A four-state model of the dipole moment μ_z of CuBr, bounded by hand

CuBr has a bond of 2.23 Å, with z pointing from Cu to Br. Take the Coulomb Hamiltonian Ĥ of 6 electrons (58 more are frozen) in 8 orbitals: 14σ² 7π⁴ of Hartree–Fock (RHF) in def2-TZVP, and the span of their 5 most occupied MP2 natural virtuals. A is the dipole moment μ_z, Σqz over all charges q, about the centre of nuclear charge (in D).

Keep only the RHF determinant Φ and the normalized parts 7π² → 3δ² of ĤΦ, 7π → 8π of AΦ and 14σ 7π → 15σ 8π of ĤΦ. In that order, rounding defines a finite model. With rows separated by semicolons, the energy above Φ's, in 0.01 Eh, is
H = [0, 19, 0, 16; 19, 161, −2, 0; 0, −2, 73, 0; 16, 0, 0, 142],
and A = −6.622 + 0.1B, with
B = [0, 0, 54, 0; 0, −9, 0, 0; 54, 0, 6, 46; 0, 0, 46, 0].
Enclose ⟨B⟩ in the lowest eigenvector ψ of H, whose eigenvalue is E₀. Bounds are rounded outwards.

The bounds on s² and 2sΔ, and the second proof's energy U, are rounded up before they are used. Widths and the percentage come from the printed numbers.

Without its first row and column, H has Gershgorin discs that start at 161 − 2 = 159, 73 − 2 = 71 and 142. By interlacing, its second eigenvalue is at least β = 71. The discs of B give −94 ≤ B ≤ 106. A trial vector with mean energy U and variance σ² is within an angle of ψ whose sine s obeys s² ≤ σ²/(σ² + (β − U)²). If B has mean b and variance Δ² in it, splitting ψ along and across it gives b − 2sΔ − s²(b + 94) ≤ ⟨B⟩ ≤ b + 2sΔ + s²(106 − b).

Φ itself has U = b = 0, σ² = 19² + 16² = 617 and Δ² = 54² = 2916. So s² ≤ 617/(617 + 71²) ≈ 0.110, 2sΔ ≤ 35.9, and ⟨B⟩ lies in [−47, 48].

First-order perturbation theory gives (1, −19/161, 0/73, −16/142), and 20 times that rounds to v = (20, −2, 0, −2). Then v·v = 408, Hv = (−70, 58, 4, 36) and Bv = (0, 18, 988, 0), so U = −1588/408 ≈ −3.89216, σ² = 9576/408 − U² ≈ 8.3217, b = −36/408 ≈ −0.088 and Δ² = 976468/408 − b² ≈ 2393. So s² ≤ 8.3217/(8.3217 + 74.892²) ≈ 0.00149, 2sΔ ≤ 3.78, and ⟨B⟩ lies in [−4.1, 3.9].

Correcting each entry but the first by its residual over H_ii − U gives (20, −2 − 50.2/164.9, −4/76.9, −2 − 28.2/145.9), and 5 times that rounds to v = (100, −12, 0, −11). Then v·v = 10265, Hv = (−404, −32, 24, 38) and Bv = (0, 108, 4894, 0), so U = −40434/10265 ≈ −3.939016, σ² = 166260/10265 − U² ≈ 0.68094, b = −1296/10265 ≈ −0.126 and Δ² = 23962900/10265 − b² ≈ 2334. So s² ≤ 0.68094/(0.68094 + 74.939²) ≈ 0.000122, 2sΔ ≤ 1.07, and ⟨B⟩ lies in [−1.3, 1.0].

A second proof needs no gap. If H + λB − L is positive, its mean in ψ gives λ⟨B⟩ ≥ L − E₀ ≥ L − U, with U = −3.939 from the last v. Each L is just under the lowest eigenvalue of H + λB, found numerically, at the best of 12 round λ of each sign. For λ = 0.01 and L = −3.9506 that matrix is [3.9506, 19, 0.54, 16; 19, 164.8606, −2, 0; 0.54, −2, 77.0106, 0.46; 16, 0, 0.46, 145.9506]. Eliminating from the last row up, exactly but shown rounded, leaves [2.19658, 19, 0.48957; 19, 164.8606, −2; 0.48957, −2, 77.00915], then [2.19347, 19.01271; 19.01271, 164.80866], and finally 2.19347 − 19.01271²/164.80866 ≈ 0.0001. All pivots are positive, so ⟨B⟩ ≥ (−3.9506 + 3.939)/0.01 = −1.16.

For λ = −0.01 and L = −3.9425 that matrix is [3.9425, 19, −0.54, 16; 19, 165.0325, −2, 0; −0.54, −2, 76.8825, −0.46; 16, 0, −0.46, 145.9425]. Eliminating from the last row up, exactly but shown rounded, leaves [2.18838, 19, −0.48957; 19, 165.0325, −2; −0.48957, −2, 76.88105], then [2.18527, 18.98726; 18.98726, 164.98047], and finally 2.18527 − 18.98726²/164.98047 ≈ 6×10⁻⁵. All pivots are positive, so ⟨B⟩ ≤ (−3.9425 + 3.939)/(−0.01) = 0.35.

The second proof's interval is 1.5 times narrower than the first proof's best. Together they put ⟨B⟩ in [−1.16, 0.35], and this model's ⟨A⟩ in [−6.738, −6.587] D. Diagonalization (uncertified) gives E₀ = −3.9434, a second eigenvalue of 73.0 against β = 71, and ⟨B⟩ = −0.403, of whose size the width is 375%. With all ¹A₁ states of these orbitals, ⟨A⟩ would be −6.68; the bounds cover neither the truncation nor the rounding.